Building the Kantorovich potential of five electrons on 9 sites of a simple cubic lattice

A finite lattice model has five electrons, at most two per site. The sites are A (2,0,0), B (3,1,0), C (2,0,1), D (2,1,1), E (0,0,2), F (1,0,2), G (2,0,2), H (2,1,2), J (2,2,2). The softened Coulomb pair energy 200/√(r² + 2) is rounded to w = 115, 100, 89, 82, 76, 71, 63, 60, 50 at squared distances r² = 1, 2, 3, 4, 5, 6, 8, 9, 14. A pair on one site has w = 141. The mean occupations are ρ = A 0.25, B 0.25, C 0.5, D 0.5, E 0.25, F 0.5, G 1, H 0.7, J 1.05. A plan is a mixture of configurations (lists of occupied sites) with these means, and V is the least mean repulsion of any plan. No quantum state with these occupations has less.

The pair energies are
    A   B   C   D   E   F   G   H   J
A 141 100 115 100  63  76  82  76  63
B     141  89 100  50  60  71  76  71
C         141 115  76 100 115 100  76
D             141  71  89 100 115 100
E                 141 115  82  76  63
F                     141 115 100  76
G                         141 115  82
H                             141 115
J                                 141

Given any potential u on the sites, call a configuration's repulsion minus its sum of u its net energy. If c is the lowest of the 882 net energies, averaging gives V ≥ c + Σ u_i ρ_i. Start from the Hartree potential Σ_j w_ij ρ_j, rounded: u = A 423, B 396, C 513, D 526, E 396, F 493, G 531, H 549, J 486. The lowest is AFGHJ, with c = 900 − 423 − 493 − 531 − 549 − 486 = −1582, so V ≥ −1582 + 2495.35 = 913.35.

If every lowest configuration has at most k electrons in a set S, but ρ(S) > k, raising u on S by δ gains δ(ρ(S) − k), until a fuller configuration ties. Each step scans many sets for an S with a large gain. It lists the configurations that are lowest, then one that ties with them soonest and its present net energy.
1. S = BEJ has ρ = 1.55 but gets 1 from AFGHJ. CEGHJ has 2 there, at 900 − 513 − 396 − 531 − 549 − 486 = −1575, so δ = 7. Now u = (423, 403, 513, 526, 403, 493, 531, 549, 493), c = −1589, V ≥ 917.2.
2. S = ABCDGHJ has ρ = 4.25 but gets 4 from AFGHJ, CEGHJ. BCGHJ has 5 there, at 910 − 403 − 513 − 531 − 549 − 493 = −1579, so δ = 10. Now u = (433, 413, 523, 536, 403, 493, 541, 559, 503), c = −1629, V ≥ 919.7.
3. S = ABDEJ has ρ = 2.3 but gets 2 from AFGHJ, BCGHJ, CDGHJ, CEGHJ. CDEGJ has 3 there, at 880 − 523 − 536 − 403 − 541 − 503 = −1626, so δ = 3. Now u = (436, 416, 523, 539, 406, 493, 541, 559, 506), c = −1635, V ≥ 920.6.
4. S = BDFJ has ρ = 2.3 but gets at most 2 from AFGHJ, BCGHJ, CDEGJ, CDGHJ, CEGHJ. BCFHJ has 3 there, at 863 − 416 − 523 − 493 − 559 − 506 = −1634, so δ = 1. Now u = (436, 417, 523, 540, 406, 494, 541, 559, 507), c = −1637, V ≥ 920.9.
5. S = J has ρ = 1.05 but gets 1 from AFGHJ, BCFHJ, BCGHJ, BFGHJ, CDEGJ, CDFGJ, CDFHJ, CDGHJ. CFGJJ has 2 there, at 939 − 523 − 494 − 541 − 507 − 507 = −1633, so δ = 4. Now u = (436, 417, 523, 540, 406, 494, 541, 559, 511), c = −1641, V ≥ 921.1.
6. S = ABDJ has ρ = 2.05 but gets 2 from AFGHJ, BCFHJ, BCGHJ, BFGHJ, CDEGJ, CDFGJ, CDFHJ, CDGHJ, CFGJJ. AGGJJ has 3 there, at 900 − 436 − 541 − 541 − 511 − 511 = −1640, so δ = 1. Now u = (437, 418, 523, 541, 406, 494, 541, 559, 512), c = −1643, V ≥ 921.15.

The lowest configurations can now be mixed into ρ, and such a plan attains the bound:
probability | configuration | repulsion | sum of u
0.25 | BFGHJ | 60 + 71 + 76 + 71 + 115 + 100 + 76 + 115 + 82 + 115 = 881 | 2524
0.25 | CDEGJ | 115 + 76 + 115 + 76 + 71 + 100 + 100 + 82 + 63 + 82 = 880 | 2523
0.2 | AFGHJ | 76 + 82 + 76 + 63 + 115 + 100 + 76 + 115 + 82 + 115 = 900 | 2543
0.2 | CDGHJ | 115 + 115 + 100 + 76 + 100 + 115 + 100 + 115 + 82 + 115 = 1033 | 2676
0.05 | AGGJJ | 82 + 82 + 63 + 63 + 141 + 82 + 82 + 82 + 82 + 141 = 900 | 2543
0.05 | CDFHJ | 115 + 100 + 100 + 76 + 89 + 115 + 100 + 100 + 76 + 115 = 986 | 2629
Hence V = 0.25·881 + 0.25·880 + 0.2·900 + 0.2·1033 + 0.05·900 + 0.05·986 = 921.15, which is 326.32 below the mean field, ½Σ_ij w_ij ρ_i ρ_j ≈ 1247.47. Relative to that 326.32, the gap was 2.4% initially, 1.2% after step 1, 0.17% after step 3 and 0.015% after step 5.

Other starting points would have given:
trial potential | u, rounded | lowest | V ≥ | gap
zero | 0, 0, 0, 0, 0, 0, 0, 0, 0 | ABEEJ, ABEGJ | 727 | 59%
the Fermi–Amaldi potential, 4/5 of Σ_j w_ij ρ_j | 338, 317, 410, 421, 317, 394, 425, 439, 389 | AEGHJ | 905.25 | 4.9%
the potential of ρ less the one unit of charge nearest the site (its own first) | 305, 286, 385, 398, 283, 365, 390, 416, 345 | BCFHJ | 901.95 | 5.9%